Ground-state bootstrap of coupled anharmonic modes

On the whole of ℝ², with ħ = 1, H = ½(p_x² + p_y²) + V and
  V = 0.25x⁴ + 0.5y⁴ + x²y + 0.25xy.
Bound the ground energy E₀ on both sides.

Bounds, including derived ones, are rounded outwards (lower ones down, upper ones up). Widths, growth factors and percentages come from the printed numbers, and keep two significant digits.

The partial derivatives of V are
  V_x = x³ + 2xy + 0.25y
  V_y = 2y³ + x² + 0.25x
Stationarity, ⟨[H, O]⟩ = 0, gives
  O = xp_x: ⟨p_x²⟩ = ⟨x⁴⟩ + 2⟨x²y⟩ + 0.25⟨xy⟩
  O = yp_y: ⟨p_y²⟩ = 2⟨y⁴⟩ + ⟨x²y⟩ + 0.25⟨xy⟩
  O = p_x: ⟨x³⟩ + 2⟨xy⟩ + 0.25⟨y⟩ = 0
  O = p_y: 2⟨y³⟩ + ⟨x²⟩ + 0.25⟨x⟩ = 0
So E₀ = ⟨ε⟩, with ε = 0.75x⁴ + 1.5y⁴ + 2.5x²y + 0.5xy.

Every state has ⟨O†O⟩ ≥ 0, and the ground state also has ⟨O†[H, O]⟩ ≥ 0, as O cannot lower its energy. For O = ∂_x + W, with a polynomial W, these are ⟨P⟩ ≥ 0 and ⟨N⟩ ≥ 0, where
  P = xV_x + W² − W_x, N = ½V_xx − 2WV_x + 0.5|∇W|², and likewise in the other variables.

From below:
  O = ∂_x − 0.16 + 0.7x + 0.48y + 0.1x² + 0.29xy + 0.2y²: P₁ = 1.01x⁴ + 0.058x³y + 0.1241x²y² + 0.116xy³ + 0.04y⁴ + 0.14x³ + 2.502x²y + 0.5584xy² + 0.192y³ + 0.458x² + 0.8292xy + 0.1664y² − 0.424x − 0.4436y − 0.6744
  O = ∂_y + 0.07 + 0.06x + 0.88y + 0.58x² − 0.62y²: P₂ = 0.3364x⁴ − 0.7192x²y² + 2.3844y⁴ + 0.0696x³ + 2.0208x²y − 0.0744xy² − 1.0912y³ + 0.0848x² + 0.3556xy + 0.6876y² + 0.0084x + 1.3632y − 0.8751
  ε − 0.5P₁ − 0.5P₂ = 0.0768x⁴ − 0.029x³y + 0.29755x²y² − 0.058xy³ + 0.2878y⁴ − 0.1048x³ + 0.2386x²y − 0.242xy² + 0.4496y³ − 0.2714x² − 0.0924xy − 0.427y² + 0.2078x − 0.4598y + 0.77475
This equals 0.43 + vᵀGv, where the positive pivots of G's Gaussian elimination show that it is a sum of squares:
  v = (y², xy, x², y, x, 1), G = [0.2878, −0.029, 0.142, 0.2248, −0.0964, −0.304; −0.029, 0.01355, −0.0145, −0.0246, 0.0121, 0.0283; 0.142, −0.0145, 0.0768, 0.1072, −0.0524, −0.156; 0.2248, −0.0246, 0.1072, 0.181, −0.0745, −0.2299; −0.0964, 0.0121, −0.0524, −0.0745, 0.0406, 0.1039; −0.304, 0.0283, −0.156, −0.2299, 0.1039, 0.34475], pivots ≈ 0.29, 0.011, 0.0067, 0.0030, 0.0037, 0.013
Hence E₀ ≥ 0.43.

From above:
  O = ∂_x + 2x + 0.1y: N₃ = −4x⁴ − 0.2x³y − 8x²y − 0.4xy² + 1.5x² − xy − 0.05y² + y + 2.005
  O = ∂_y + 0.1x + 2.5y: N₄ = −0.4xy³ − 10y⁴ − 0.2x³ − 5x²y − 0.05x² − 1.25xy + 3y² + 3.13
  −ε − 0.21N₃ − 0.18N₄ − 0.05V_x + 0.05V_y = 0.09x⁴ + 0.042x³y + 0.072xy³ + 0.3y⁴ − 0.014x³ + 0.08x²y + 0.084xy² + 0.1y³ − 0.256x² − 0.165xy − 0.5295y² + 0.0125x − 0.2225y − 0.98445
This equals −1.55 + vᵀGv:
  v = (y², xy, x², y, x, 1), G = [0.3, 0.036, −0.013, 0.05, 0.015, −0.29; 0.036, 0.026, 0.021, 0.027, 0.0031, −0.077; −0.013, 0.021, 0.09, 0.0369, −0.007, −0.14; 0.05, 0.027, 0.0369, 0.0505, −0.0055, −0.11125; 0.015, 0.0031, −0.007, −0.0055, 0.024, 0.00625; −0.29, −0.077, −0.14, −0.11125, 0.00625, 0.56555], pivots ≈ 0.30, 0.022, 0.066, 0.017, 0.019, 0.013
Hence E₀ ≤ 1.55.

Give weight 1 to x and y and weight 2 to each momentum. Both conditions, for all O up to a total weight, and stationarity, for products of two such O, form a semidefinite program in the moments. Its least and greatest ⟨H⟩ bound E₀, and its duals are checked exactly. The width between the bounds is relative to the zero-point energy, E₀ − min V ≈ 1.71.

constraints | free moments | lower | upper | width | seconds
⟨V⟩ with position moments only | 14 | −0.8952 | none | — | 0.02
weight 2, without ⟨O†[H, O]⟩ ≥ 0 | 11 | 0.46 | none | — | 0.02
weight 2 (8 operators) | 17 | 0.46 | 1.38 | 0.54 | 0.04
weight 3 (16 operators) | 35 | 0.796 | 0.93 | 0.078 | 0.1
weight 4 (30 operators) | 52 | 0.81055 | 0.8152 | 0.0027 | 0.3
weight 5 (50 operators) | 85 | 0.81068680 | 0.810704 | 1.0×10⁻⁵ | 2
weight 6 (80 operators) | 115 | 0.81068770 | 0.81068780 | 5.8×10⁻⁸ | 10

Trial states give E₀ ≤ 0.884 (Hartree product) and E₀ ≤ 0.81068772 (44 oscillator states a variable). The bootstrap's upper bound passes the first at weight 4.

With constraints left out at weight 4, each bound's distance from the opposite end of the best interval, [0.81068770, 0.81068772], grows by the factor in brackets:

restriction | lower | upper
momenta appear in no product | 0.784 (×190) | 1.34 (×120)
no O above weight 2 mixes variables | 0.8067 (×29) | 0.901 (×20)
⟨O†[H, O]⟩ ≥ 0 only to weight 3, stationarity kept | 0.798 (×92) | 0.93 (×26)
⟨O†O⟩ only to weight 3 | 0.8059 (×35) | 0.866 (×12)
no O of weight 4 acts on x | 0.8055 (×38) | 0.871 (×13)

The same constraints bound other means. The further columns are uncertified.

mean of | certified at weight 4 | a loose optimum at weight 2, without ⟨O†[H, O]⟩ ≥ 0 | Hartree product state
x | [0.257, 0.272] | 0.31 | 0.095
y | [−0.3593, −0.3516] | −0.36 | −0.30
x² | [0.728, 0.744] | 1.19 | 0.57
y² | [0.4998, 0.5057] | 0.75 | 0.43
xy | [−0.214, −0.202] | −0.50 | −0.028
x⁴ | [1.369, 1.406] | 2.13 | 0.82
p_x² | [0.4773, 0.4839] | 0.33 | 0.48

The covariance of x and y is in [−0.124, −0.104], so they are anticorrelated. The variance of y is at least 0.37, so the dipole sum rule makes its polarizability at least 4 × 0.37² ≥ 0.547. A Gaussian with variances 0.5 and 0.33, centred at (0.06, −0.25), gives E₀ ≤ 0.917, above the best upper bound by 6.2% of the zero-point energy.